Two proposed lower bounds for three attracting masses, 7, 7 and 9

In the 3D continuum (ħ = 1), three particles with masses 7, 7 and 9 have
H = p₁²/14 + p₂²/14 + p₃²/18 − 1/r₁₂ − 3/r₁₃ − 1/r₂₃.
E is the bottom of the spectrum at zero total momentum, with no exchange symmetry imposed.
Test these claims.
(a) The local energy of exp(−7r₁₂/4 − 189r₁₃/32 − 63r₂₃/32) is at least its value for a large triangle, where the 1/r terms vanish and no cosine exceeds 1: E ≥ (−7/4 − 567/32 − 63/32 − 189/32 − 63/32 − 1323/256)/4.
(b) The local energy of exp(−7r₁₂/2 − 189r₁₃/16 − 63r₂₃/16) is −343/16 − (189/32)·cos θ₁ − (63/32)·cos θ₂ − (1323/256)·cos θ₃, with θᵢ the angle at i. A triangle's cosines sum to at most 3/2, at 60°, so E ≥ −343/16 − (189/32 + 63/32 + 1323/256)/2.

Final and intermediate bounds are rounded outwards (lower ones down, upper ones up) unless marked otherwise, with their coefficients rounded in the safe direction. The gap comes from the printed bounds.

1. A trial state. Any state's mean energy bounds E from above. Put r₁₂ = x + y, r₁₃ = x + z, r₂₃ = y + z, with volume r₁₂r₁₃r₂₃ dx dy dz. For the weight exp(−αx − βy − γz), let Π = αβγ. In units of 1/Π³, the overlap (the integral of 1) is 2(α + β + γ)(αβ + αγ + βγ) − 4Π, and the integral of 1/r₁₂ is 2α²β² + (α + β + γ)Π. By parts, ψ = e^(−F) has ⟨p²⟩ = ⟨∇²F⟩/2. Take ψ = exp(−r₁₂ − 5r₁₃/2 − r₂₃).
ψ² has (α, β, γ) = (7, 4, 7), Π = 196 and overlap 2·18·105 − 4·196 = 2996. 1/r₁₂ gives 2·28² + 3528 = 5096, 1/r₁₃ gives 2·49² + 3528 = 8330 and 1/r₂₃ gives 2·28² + 3528 = 5096.
Then p₁² gives 5096 + (5/2)·8330 = 25921, p₂² gives 5096 + 5096 = 10192 and p₃² gives (5/2)·8330 + 5096 = 25921. The kinetic energy is (1/14)·25921 + (1/14)·10192 + (1/18)·25921 = 36176/9 and the net attraction is 5096 + 3·8330 + 5096 = 35182.
Multiplying the exponents by λ gives ⟨H⟩ ≤ 1.3417λ² − 11.742λ. At λ ≈ 4.376, E ≤ −11.742²/(4·1.3417) ≤ −25.69.

2. A bound that holds. Each of these momenta is conjugate to its pair's separation, and is squared using p₁ + p₂ + p₃ = 0:
k₁₂ = p₁/4 − 3p₂/4, k₁₂² = p₁²/4 + 3p₂²/4 − 3p₃²/16
k₁₃ = 0.54p₁ − 0.46p₃, k₁₃² = 0.54p₁² − 0.2484p₂² + 0.46p₃²
k₂₃ = 0.8p₂ − p₃/5, k₂₃² = −0.16p₁² + 0.8p₂² + p₃²/5
The kinetic energy is at least 0.0666k₁₂² + 0.12k₁₃² + 0.0641k₂₃², term by term:
p₁²: (1/4)·0.0666 + 0.54·0.12 − 0.16·0.0641 ≤ 1/14
p₂²: (3/4)·0.0666 − 0.2484·0.12 + 0.8·0.0641 ≤ 1/14
p₃²: −(3/16)·0.0666 + 0.46·0.12 + 0.2·0.0641 ≤ 1/18
As ak² − g/r ≥ −g²/(4a), E ≥ −(1/0.0666 + 9/0.12 + 1/0.0641)/4 ≥ −26.41.

3. The claims.
(a) comes to −8.63 (rounded down), and is false: the trial state lies at least 17.06 below it. Those exponents are half the cusp values, so −1/(2r₁₂) − 3/(2r₁₃) − 1/(2r₂₃) is left over and the local energy has no lower bound.
(b) comes to −27.95 (rounded up). That's true, as E ≥ −26.41, but the argument fails. With unequal weights the equilateral triangle isn't the worst: the cosine terms reach 189/32 + 1323/256 − 63/32 ≈ 9.105, not 6.521.

Result: −26.41 ≤ E ≤ −25.69. The gap is 2.8% of the trial state's total binding, 25.69.